The mixture A₁₀B₁₀ in a one-dimensional trap, with contact forces

Ten bosons A of mass 1 and ten bosons B of mass 6 move in ℝ, each with p²/2m + ½mx² (ħ = ω = 1). A pair at distance r has V = −0.1δ(r) for AA, V = 0.2δ(r) for AB and V = −0.1δ(r) for BB. E is the ground-state energy.

Bounds, including those on the pairs' levels, are rounded outwards (lower ones down, upper ones up). The gap and percentages come from the printed numbers.

The total mass is 10 + 60 = 70. Post's identity makes H − 1/2 a sum of pair terms ½wp² + ½kr² + V, with k = mm′/70 and w = (m + m′)²/(70mm′). For gδ(r) the lowest level is η√(wk), where 2Γ(¾ − η/2)/Γ(¼ − η/2) = −γ and γ = g/(w³k)^¼.
pair | number | k | w | √(wk) | γ | η | level ≥
AA | 45 | 1/70 | 2/35 | 0.02857 | −2.4749 | −3.0233 | −0.0864
AB | 100 | 3/35 | 7/60 | 0.1000 | 1.852 | 1.0627 | 0.1062
BB | 45 | 18/35 | 2/35 | 0.1714 | −1.0104 | −0.3547 | −0.0608
So E ≥ 0.5 − 45 × 0.0864 + 100 × 0.1062 − 45 × 0.0608 = 4.4960.

The internal kinetic energy of A₁₀ and B₁₀ can be reshared, since any normalized mix of pᵢ − P/N, pⱼ − P′/N′ and two species' relative momentum is conjugate to r, with P and P′ their total momenta. A share s from N bosons of total mass M gives like pairs w = 4s/M, and n unlike pairs √w = Σ√(s(N − 1)²/Mn) + √((M + M′)²/70MM′n). A gives 0.423 (was 1/7) to AA and 0.577 (was 6/7) to AB; B gives 0.053 (was 1/7) to AB and 0.947 (was 6/7) to BB (30 ms to optimize).
pair | w, rounded down | √(wk) | γ | η | level ≥
AA | 0.423 × 2/5 ≥ 0.16920 | 0.04916 | −1.0964 | −0.4595 | −0.0226
AB | [√(0.577 × 81/1000) + √(0.053 × 27/2000) + √(7/6000)]² ≥ 0.076780 | 0.08112 | 2.534 | 1.1468 | 0.0930
BB | 0.947 × 1/15 ≥ 0.063133 | 0.1802 | −0.93758 | −0.2704 | −0.0488
Now E ≥ 0.5 − 45 × 0.0226 + 100 × 0.0930 − 45 × 0.0488 = 6.5870.

From above take exp(−½Σar²), with a = 0.0415 for AA, 0.0212 for AB and 1.05 for BB. A pair has ⟨r²⟩ = (1/2)R and ⟨δ⟩ = 1/√(πR), where R is its resistance in a network of conductances a. Modes within A have stiffness 10 × 0.0415 + 10 × 0.0212 = 0.627 and within B have stiffness 10 × 0.0212 + 10 × 1.05 = 10.712. Energies are rounded up.
pair | R | (1/4)a(1/m + 1/m′) | (1/4)kR | ⟨V⟩ | all such pairs
AA | 2/0.627 ≈ 3.190 | 0.0208 | 0.0114 | −0.0315 | 0.0315
AB | (9/10)/0.627 + (9/10)/10.712 + 1/2.120 ≈ 1.991 | 0.0062 | 0.0427 | 0.0800 | 12.8900
BB | 2/10.712 ≈ 0.1867 | 0.0875 | 0.0241 | −0.1305 | −0.8505
With the centre of mass, E ≤ 12.5710.

So 6.5870 ≤ E ≤ 12.5710. The gap 5.9840 is 39% of the trial state's Σ|⟨V⟩| = 15.3, and resharing closed 26% of Post's. Gaussians of the unrounded widths overshoot the reshared levels by totals of 0.7093 for AA, 3.9340 for AB and 1.2121 for BB, leaving 0.1286 for the trial state's extra kinetic energy and rounding. Whether E is above the free 10 stays open.

Changing only AB gives:
V for AB | A's share to AB | Post | reshared | upper
−0.2δ(r) | 0.8 | −22.614 | −21.491 | −13.104
0.1δ(r) | 0.505 | 2.596 | 5.104 | 8.231
0.4δ(r) | 0.63 | 6.236 | 7.886 | 19.694